The best shape of cluster for the spinless t–V model on the Tasaki square lattice at n = 1/3

Spinless fermions move on an infinite two-dimensional lattice with sites A, B and C in each cell. Each cell's bonds, with the far end's cell offset in brackets, are of two types:
  α (base): A–A(1,0), A–A(0,1), with t = 1
  β (teeth): A–B, A–C, B–A(1,0), C–A(0,1), with t = 1.5
Coordination numbers are 8 for A, and 2 for B and C.

  H = Σ_bonds [−t T_ij + V n_i n_j],

with T_ij = c†_i c_j + h.c. and n_i = c†_i c_i. Here V = 4. There are n = 1/3 fermions per site, or 1 per cell, and e is the ground-state energy per site.

Which of these clusters of nine sites gives the highest lower bound on e? Sites are named by position, so B10 is site B of cell (1,0).
  (a) A02 B02 A11 C11 A12 B12 A13 A20 A21
  (b) A01 B01 C01 B02 A10 A11 A12 B12 A22
  (c) A00 B00 B01 A10 C10 A11 A12 C20 A21
  (d) A00 B00 A01 C01 A02 A10 B10 A11 A21
  (e) A00 B00 C00 A01 B01 A10 A20 C20 A21
  (f) A01 B01 A10 C10 A11 B11 C11 A12 A21
  (g) A01 B01 C01 A02 A10 C10 A11 C11 A12
  (h) A00 B00 C00 A01 B01 A02 A10 C10 A11
  (i) A00 B00 C00 A01 B01 C01 A10 C10 A11

Bounds are rounded outwards (lower ones down, upper ones up). Gaps come from the printed numbers.

Averaging a ground state over the lattice's symmetries keeps its energy and gives equivalent terms equal means. The equivalent sites are B ~ C. So if a cluster operator h has the same total coefficient, for each type of term, as one cell of H − μ Σ n_i, then 3e − μ = ⟨h⟩, which is at least the lowest level λ of h over all sectors of particle number. Each bound has its own best μ, and a cluster's means refer to a mixture of the lowest states of h with the right density. A cell has two α bonds and four β bonds, so with the sites numbered as listed, equal weights are:
cluster | bonds | shape | weight of a bond (α, β) | of a site (A, B)
(a) | α 15 35 39 57 89, β 12 25 34 45 56 | two triangles, four dangling sites | 2/5, 4/5 | 1/6, 2/3
(b) | α 16 56 67 79, β 12 13 26 47 78 89 | two triangles, three dangling sites | 1/2, 2/3 | 1/5, 1/2
(c) | α 14 46 67 69, β 12 24 36 45 56 89 | two triangles, four dangling sites | 1/2, 2/3 | 1/5, 1/2
(d) | α 13 16 35 38 68 89, β 12 26 34 45 67 | two triangles, 4-ring, two dangling sites | 1/3, 4/5 | 1/6, 2/3
(e) | α 14 16 67 79, β 12 13 26 34 45 78 89 | three triangles, one dangling site | 1/2, 4/7 | 1/5, 1/2
(f) | α 15 35 58 59, β 12 25 34 45 56 57 69 78 | four triangles | 1/2, 1/2 | 1/5, 1/2
(g) | α 14 17 49 57 79, β 12 13 27 34 56 67 78 89 | four triangles, 4-ring | 2/5, 1/2 | 1/5, 1/2
(h) | α 14 17 46 49 79, β 12 13 27 34 45 59 78 89 | four triangles, 4-ring, one dangling site | 2/5, 1/2 | 1/5, 1/2
(i) | α 14 17 49 79, β 12 13 27 34 45 46 59 78 89 | four triangles, 4-ring, one dangling site | 1/2, 4/9 | 1/4, 2/5

Upper bounds come from trial states. Uncorrelated sites, filled at random, have energy 8/9. A Hartree–Fock state in a tripled cell (densities that differ by up to 0.61 on equivalent sites) gives e ≤ −0.5264. Separate strips holding 8/9 of the bonds, in matrix-product states of bond dimension 120, give e ≤ −0.5185. A gap is the distance from a lower bound to −0.5264, relative to the energy 8/9 + 0.5264 ≈ 1.4153 gained over the uncorrelated sites.

Each bound is at its best μ. N lists the particle numbers in one optimal mixture, with uncertified probabilities.
cluster | equal weights | optimized weights | gap | N | seconds
(a) | −1.1434 | −0.8015 | 19% | 1 (0.10), 2 (0.37), 3 (0.44), 4 (0.04), 5 (0.05) | 0.8
(b) | −1.2187 | −1.0848 | 39% | 2 (0.21), 3 (0.79) | 0.4
(c) | −1.2585 | −1.0243 | 35% | 2 (0.34), 3 (0.56), 4 (0.10) | 0.6
(d) | −1.3659 | −1.0827 | 39% | 2 (0.432), 3 (0.492), 4 (0.045), 5 (0.029), others (0.002) | 0.8
(e) | −1.3239 | −1.0837 | 39% | 2 (0.19), 3 (0.80), 4 (0.01) | 0.6
(f) | −1.0108 | −0.6423 | 8.2% | 1 (0.46), 4 (0.51), 5 (0.03) | 0.2
(g) | −1.0836 | −0.7917 | 19% | 2 (0.45), 3 (0.40), 4 (0.15) | 0.7
(h) | −0.9789 | −0.9514 | 30% | 2 (0.23), 3 (0.77) | 0.3
(i) | −0.9380 | −0.8269 | 21% | 2 (0.20), 3 (0.74), 4 (0.06) | 0.5

Cluster (f) is best after optimization, while with equal weights (i) is best. More bonds do not settle it: (g) has 13, against 12 in (f). Reweighting helps (f) most, by 0.3685.

The weights of (b), at μ = 0.76, round to
  h = 0.51 T_16 − 0.07 T_56 − 1.82 T_67 − 0.62 T_79 − 0.62 T_12 − 0.3 T_13 − 0.89 T_26 − 3.24 T_47 − 0.97 T_78 + 0.02 T_89 + 0.76 n_1 n_6 − 0.07 n_5 n_6 + 1.1 n_6 n_7 + 6.21 n_7 n_9 + 0.93 n_1 n_2 − 0.4 n_1 n_3 + 2.59 n_2 n_6 − 0.45 n_4 n_7 + 11.08 n_7 n_8 + 2.25 n_8 n_9 + 0.32 n_1 + 0.03 n_5 + 0.28 n_6 + 0.74 n_7 − 2.13 n_9 + 0.64 n_2 + 0.15 n_3 + 0.29 n_4 − 2.6 n_8.
With 0, 1, 2, … fermions the lowest levels are about 0.00, −3.76, −4.012, −4.018, −4.017, −3.97, −3.42, −2.77, 2.15, 21.72. The proved minimum gives e ≥ [−4.0178 + 0.76]/3 ≥ −1.0860. A separate certificate, not shown, has less rounded coefficients, and its own minimum over all particle numbers gives −1.0848.

The weights of (g), at μ = 1.22, round to
  h = −0.01 T_14 − 0.63 T_17 − 0.03 T_49 − 0.67 T_57 − 0.66 T_79 + 0.05 T_12 − 0.11 T_13 − 2 T_27 + 0.05 T_56 − 2.03 T_67 − 2.01 T_78 + 0.05 T_89 + 3.23 n_1 n_7 − 0.01 n_4 n_9 + 2.32 n_5 n_7 + 2.46 n_7 n_9 + 1.28 n_1 n_2 − 0.1 n_1 n_3 + 4.35 n_2 n_7 + 0.07 n_3 n_4 + 1.16 n_5 n_6 + 3.97 n_6 n_7 + 4.07 n_7 n_8 + 1.2 n_8 n_9 − 0.85 n_1 − 0.79 n_5 + 1.23 n_7 − 0.81 n_9 − 0.85 n_2 + 0.04 n_3 − 0.8 n_6 − 0.83 n_8.
The levels are about 0.00, −3.587, −3.596, −3.599, −3.601, −3.54, −3.40, −2.68, −2.04, 20.34. The proved minimum gives e ≥ [−3.6011 + 1.22]/3 = −0.7937. A separate certificate with less rounded coefficients gives −0.7917.

For (f), at μ = 1.12, h is the sum over rows of the coefficient times the average of the operators.
operators | equal share | mean at equal shares (uncertified) | optimized coefficient, rounded
T_ij on β bonds, total −6:
  T_12, T_34, T_69, T_78 | 1/2 | 0.74 | 0.11
  T_25, T_45, T_56, T_57 | 1/2 | 0.21 | −6.11
n_i n_j on β bonds, total 16:
  n_1 n_2, n_3 n_4, n_6 n_9, n_7 n_8 | 1/2 | 0.0002 | 3.1
  n_2 n_5, n_4 n_5, n_5 n_6, n_5 n_7 | 1/2 | 0.01 | 12.9
n_i on A, total −1.12:
  n_1, n_3, n_8, n_9 | 4/5 | 0.44 | −2.2
  n_5 | 1/5 | 0.16 | 1.08
The terms that leave no choice add −2(T_15 + T_35 + T_58 + T_59)/4 + 8(n_1 n_5 + n_3 n_5 + n_5 n_8 + n_5 n_9)/4 − 2.24(n_2 + n_4 + n_6 + n_7)/4.
The levels are about 0.00, −3.047, −2.87, −2.88, −3.049, −3.042, −2.59, −2.21, −1.88, 20.64. The proved minimum gives e ≥ [−3.0490 + 1.12]/3 = −0.6430. A separate certificate with less rounded coefficients gives −0.6423. Equal weights let ⟨T_12⟩ exceed ⟨T_25⟩ by 0.53, and the optimum brings both to about 0.35.

The gap 0.1159 of (f) splits among the terms of H by the difference of their uncertified means:
term | coefficient per site | mean in the bound | in the best trial state | part of the gap
T_ij on α bonds | −2/3 | 0.1227 | 0.1011 | 0.014
T_ij on β bonds | −2 | 0.3485 | 0.3512 | −0.005
n_i n_j on α bonds | 8/3 | 0.0190 | 0.0299 | 0.029
n_i n_j on β bonds | 16/3 | 0.0161 | 0.0307 | 0.078

Two shapes can share H, each adding its own λ. Pairing (f) with (a), (b), (c), (d), (e), (g), (h) or (i) gains nothing at this precision.

Result: −0.6423 ≤ e ≤ −0.5264, a gap of 8.2%. The lower bound comes from the separate certificate for cluster (f).

With V tripled, the optimized bounds become (a) −0.6775, (b) −0.9440, (c) −0.8881, (d) −0.9571, (e) −0.9233, (f) −0.5445, (g) −0.6563, (h) −0.7986 and (i) −0.6798, so the lead is unchanged.